Barta's bound for the XXZ model on a ring of 14 with third-neighbour bonds

For 14 spins 1/2, H = Σ (SᵢˣSⱼˣ + SᵢʸSⱼʸ + 0.5 SᵢᶻSⱼᶻ) over 28 bonds: the path 1–2–…–14, 1–4, 1–12, 1–14, 2–5, 2–13, 3–6, 3–14, 4–7, 5–8, 6–9, 7–10, 8–11, 9–12, 10–13, 11–14. Bound the lowest energy E with total Sᶻ = 0, and the step from E to the lowest energy with Sᶻ = 1.

Bounds are rounded outwards (lower ones down, upper ones up) unless marked “about”, and the stars' minima are rounded down. Errors and the step's range come from the printed bounds.

Rotating the sublattice {1,3,5,7,9,11,13} by π about z (Marshall) makes every exchange element −1/2, so E ≥ min Hψ/ψ for any ψ > 0 on the 3432 configurations with 7 spins down. If a counts antiparallel bonds, ψ = 1 has Hψ/ψ = 3.5 − 0.75a. As a is at most 28 and averages 28×2×7×7/(14×13) = 196/13, −17.5 ≤ E ≤ −7.807.

Take ψ = tᵃ with t = 1.16. Exchanging an antiparallel bond's spins adds −½t^(the change in a) to the diagonal energy. The worst configuration at each a:
a | configurations | down spins of the worst | Hψ/ψ
28 | 2 | {1,3,5,7,9,11,13} | −3.5 − ½(28t⁻⁶) ≥ −9.247
22 | 56 | {1,2,4,6,8,10,12} | −2 − ½(t⁶ + 5t⁻² + 8t⁻⁴ + 8t⁻⁶) ≥ −8.928
20 | 126 | {1,2,4,6,8,10,11} | −1.5 − ½(4t² + 2 + 4t⁻² + 8t⁻⁴ + 2t⁻⁶) ≥ −9.298
18 | 420 | {1,2,3,6,8,10,11} | −1 − ½(3t² + 6 + 9t⁻²) ≥ −9.363
16 | 1106 | {1,2,3,7,8,10,11} | −0.5 − ½(8t² + 4 + 4t⁻²) ≥ −9.369
14 | 1120 | {1,2,4,5,8,10,11} | −½(t⁶ + 8t² + 4 + t⁻²) ≥ −8.973
12 | 504 | {1,2,4,5,8,9,12} | 0.5 − ½(t⁶ + 2t⁴ + 9t²) ≥ −8.585
10 | 84 | {1…5,7,8} | 1 − ½(t⁶ + 4t⁴ + 3t² + 2) ≥ −6.858
8 | 14 | {1…7} | 1.5 − ½(2t⁶ + 4t⁴ + 2t²) ≥ −5.904
So E ≥ −9.369. Raising t worsens the row a = 16, and lowering it a = 18. Numerically, those values of a hold 30% and 24% of the true state's weight.

For comparison, a star of d bonds with Sᶻ = m has its lowest level at −Δ/4 − ½√((d+1)²/4 + (Δ² − 1)m²) if |m| ≤ (d − 1)/2, where Δ = 0.5 is the zz coupling. Its polarized states, at Δd/4, lie higher. H is the sum of the stars of 4 bonds around {1,3,5,7,9,11,13}, with the minima −0.125 − ½√(2.5² − 0.75×0.5²), so E ≥ −7×1.357 = −9.499.

The eigenvector certifies −8.70374 ≤ E ≤ −8.70373. Barta's and Rayleigh's bounds, each optimized, with parameters counted after symmetry and errors relative to that upper end:
  tᵃ (1 parameter): −9.365 (7.6%) and −8.625 (0.90%)
  a factor per bond (2 parameters): −9.268 (6.5%) and −8.625 (0.90%)
  + pairs at distance 2 (5 parameters): −9.019 (3.6%) and −8.687 (0.19%)
  + all pairs (6 parameters): −8.981 (3.2%) and −8.687 (0.19%)
Rayleigh's best t is about 1.185, and at its unrounded value Barta's bound is about −9.5.

With 6 spins down, such functions give [−8.653, −8.3909]. So by them alone the step lies between −8.653 + 8.687 = 0.034 and −8.3909 + 8.981 = 0.5901. That sector's eigenvector certifies [−8.39921, −8.39920], and the two eigenvectors narrow the difference to [0.30452, 0.30454].